Band minimum with Rashba spin–orbit coupling, in a rectangular lattice with plane group p2gg

A spin-½ particle in the infinite plane has H = p² + 0.8 p₁σy − 0.8 p₂σx + V, where p₁ and p₂ are the components of −i∇ along ∇x and across it (on the side of ∇y), and

V = −0.8 C₁ + 0.6 C₂ + 0.4 C₃
C₁ = cos x cos y
C₂ = cos 2y
C₃ = sin 2x sin y

The coordinates are the phases bᵢ·r of the cell's reciprocal basis, so ∇² = ∂x² + 0.75∂y², with energies in units of ħ²b₁²/2m. Reciprocal vectors G = (h, j) have integer entries, and |G|² = h² + 0.75j². Bound its least energy E₁ over all Bloch vectors.

Bounds are rounded outwards (lower ones down, upper ones up), and squared distances are rounded up. Percentages come from the printed numbers.

Term by term V ≥ −(0.8×1 + 0.6×1 + 0.4×1) = −1.8, and subdividing the cell proves V ≥ v = −1.07. First bound E₀, the least energy of p² + V, whose eigenfunction is positive and so fully symmetric.

function | t = p² | mean square
f₁ = 1 | 0 | 1
f₂ = cos x cos y | 1.75 | 1/4
f₃ = cos 2y | 3 | 1/2
f₄ = cos 2x | 4 | 1/2
f₅ = sin x sin 2y | 4 | 1/4
f₆ = sin 2x sin y | 4.75 | 1/4
f₇ = cos 2x cos 2y | 7 | 1/4
f₈ = cos x cos 3y | 7.75 | 1/4
f₉ = sin 3x sin 2y | 12 | 1/4

C₁f₁ = f₂
C₂f₁ = f₃
C₃f₁ = f₆
Vf₁ = −0.8 f₂ + 0.6 f₃ + 0.4 f₆
C₁f₂ = (1/4) f₁ + (1/4) f₃ + (1/4) f₄ + (1/4) f₇
C₂f₂ = (1/2) f₂ + (1/2) f₈
C₃f₂ = (1/4) f₅ + (1/4) f₉
Vf₂ = −0.2 f₁ + 0.3 f₂ − 0.2 f₃ − 0.2 f₄ + 0.1 f₅ − 0.2 f₇ + 0.3 f₈ + 0.1 f₉

Orthogonal to f₁ and f₂, p² + V ≥ t + v ≥ 3 − 1.07 = 1.93. So E = −0.153 is a lower bound if the Schur complement of p² + V − E on f₁ and f₂ is nonnegative. Each other function lowers that by at most the product of its couplings over t + v − E, which leaves [[a, b], [b, c]], with
a = 0.153 − 0.18/2.083 − 0.04/3.833 ≥ 0.0561
c = 0.55075 − 0.02/2.083 − 0.0225/3.083 − 0.01/6.083 − 0.0225/6.833 − 0.0025/11.083 ≥ 0.5286
|b| = |−0.2 + 0.06/2.083| ≤ 0.1712
As a > 0 and ac ≥ b², E₀ ≥ −0.153. From above, f₁ + u f₂ has energy (−0.4 u + 0.5125 u²)/(1 + 0.25 u²), and u = 0.38 gives E₀ ≤ −0.075. More functions give −0.1306 ≤ E₀ ≤ −0.1305.

Without V the least energy is min [p² − 0.8 |p|] = −0.16, so E₁ ≥ −1.230. Multiplying the minimizing spinor plane wave by that eigenfunction gives E₁ ≤ E₀ − 0.16 ≤ −0.290. Completing squares, H = (p₁ + 0.4σy)² + (p₂ − 0.4σx)² − 0.32 + V. A gauge field, even a matrix one, can't bring the kinetic energy below that of the spinor's modulus, so this diamagnetic inequality gives E₁ ≥ E₀ − 0.32 ≥ −0.451. Or give a share s of p² to the spin terms and the rest to V, and add the two parts' least energies. These rows include the best of s = 0.1, 0.2, …, 0.9:

s | spin part ≥ | lattice part ≥ | E₁ ≥
0.4 | −0.400 | −0.193 | −0.593
0.6 | −0.267 | −0.254 | −0.521
0.8 | −0.200 | −0.379 | −0.579

V's symmetries, with the spin turned to match, and time reversal leave 1/4 of the zone, a quadrilateral with corners Γ = (0, 0), Y = (0, 1/2), X = (1/2, 0) and S = (1/2, 1/2). Keep 142 spinor waves, and use H ≥ p² − 0.8 |p| − 1.07 on the rest, with |p| ≥ |G| − max |k|, in a Schur complement at energy 0.5, to get a lower matrix. Cut the domain into cells, and let μ be the lower matrix's least eigenvalue at k, which is at most the lowest band there. For any point c, μ − |k − c|² is concave in k, so its least value at the corners bounds the whole cell. With rounded entries, eight triangles give E₁ ≥ −0.337:

corners | μ there | c | squared distance to c | least difference
Γ, Y, (1/4, 1/4) | −0.164, −0.305, −0.302 | (0.12, 0.38) | 0.123, 0.026, 0.030 | −0.332
Γ, (1/4, 0), (1/4, 1/4) | −0.164, −0.290, −0.302 | (0.25, 0.16) | 0.082, 0.020, 0.007 | −0.310
(1/4, 0), X, (1/4, 1/4) | −0.290, −0.312, −0.302 | (0.39, 0.11) | 0.029, 0.022, 0.035 | −0.337
(1/4, 1/4), Y, (1/4, 1/2) | −0.302, −0.305, −0.299 | (0.12, 0.38) | 0.030, 0.026, 0.028 | −0.332
(1/4, 1/4), (1/4, 1/2), S | −0.302, −0.299, −0.245 | (0.27, 0.37) | 0.012, 0.014, 0.066 | −0.314
(1/4, 1/4), (3/8, 1/8), (1/2, 1/4) | −0.302, −0.313, −0.297 | (0.36, 0.2) | 0.014, 0.005, 0.022 | −0.319
(1/4, 1/4), (1/2, 1/4), S | −0.302, −0.297, −0.245 | (0.36, 0.25) | 0.013, 0.020, 0.067 | −0.317
(3/8, 1/8), X, (1/2, 1/4) | −0.313, −0.312, −0.297 | (0.45, 0.08) | 0.008, 0.008, 0.025 | −0.322

Ritz's value at about (0.426, 0), found by the bisection below, gives E₁ ≤ −0.315578. The slack is the distance to the best upper bound, as a share of E₀ − E₁ ≈ 0.185. Now bisect the worst cell repeatedly, each half keeping its parent's bound if that is better. Here the corner values and distances aren't rounded.

method | E₁ ≥ | slack | time
diamagnetic | −0.451 | 73% | –
sharing, s = 0.6 | −0.521 | 111% | –
two triangles | −0.344 | 15% | 36 ms
eight triangles | −0.334 | 10% | 0.2 s
30 triangles | −0.315647 | 0.037% | 0.8 s
120 triangles | −0.315587 | 0.0049% | 3.5 s

So −0.315587 ≤ E₁ ≤ −0.315578. At Γ the band is at least −0.164, so the minimum isn't there. The spin terms gain between 1.15 and 1.16 times what they do without V. At other couplings:

spin–orbit terms times | E₀ − E₁ | without V | a near-best k
0.5 | [0.044, 0.045] | 0.040 | (0.20, 0)
1 | [0.184, 0.186] | 0.160 | (0.43, 0)
1.5 | [0.452, 0.453] | 0.360 | (0.33, 0)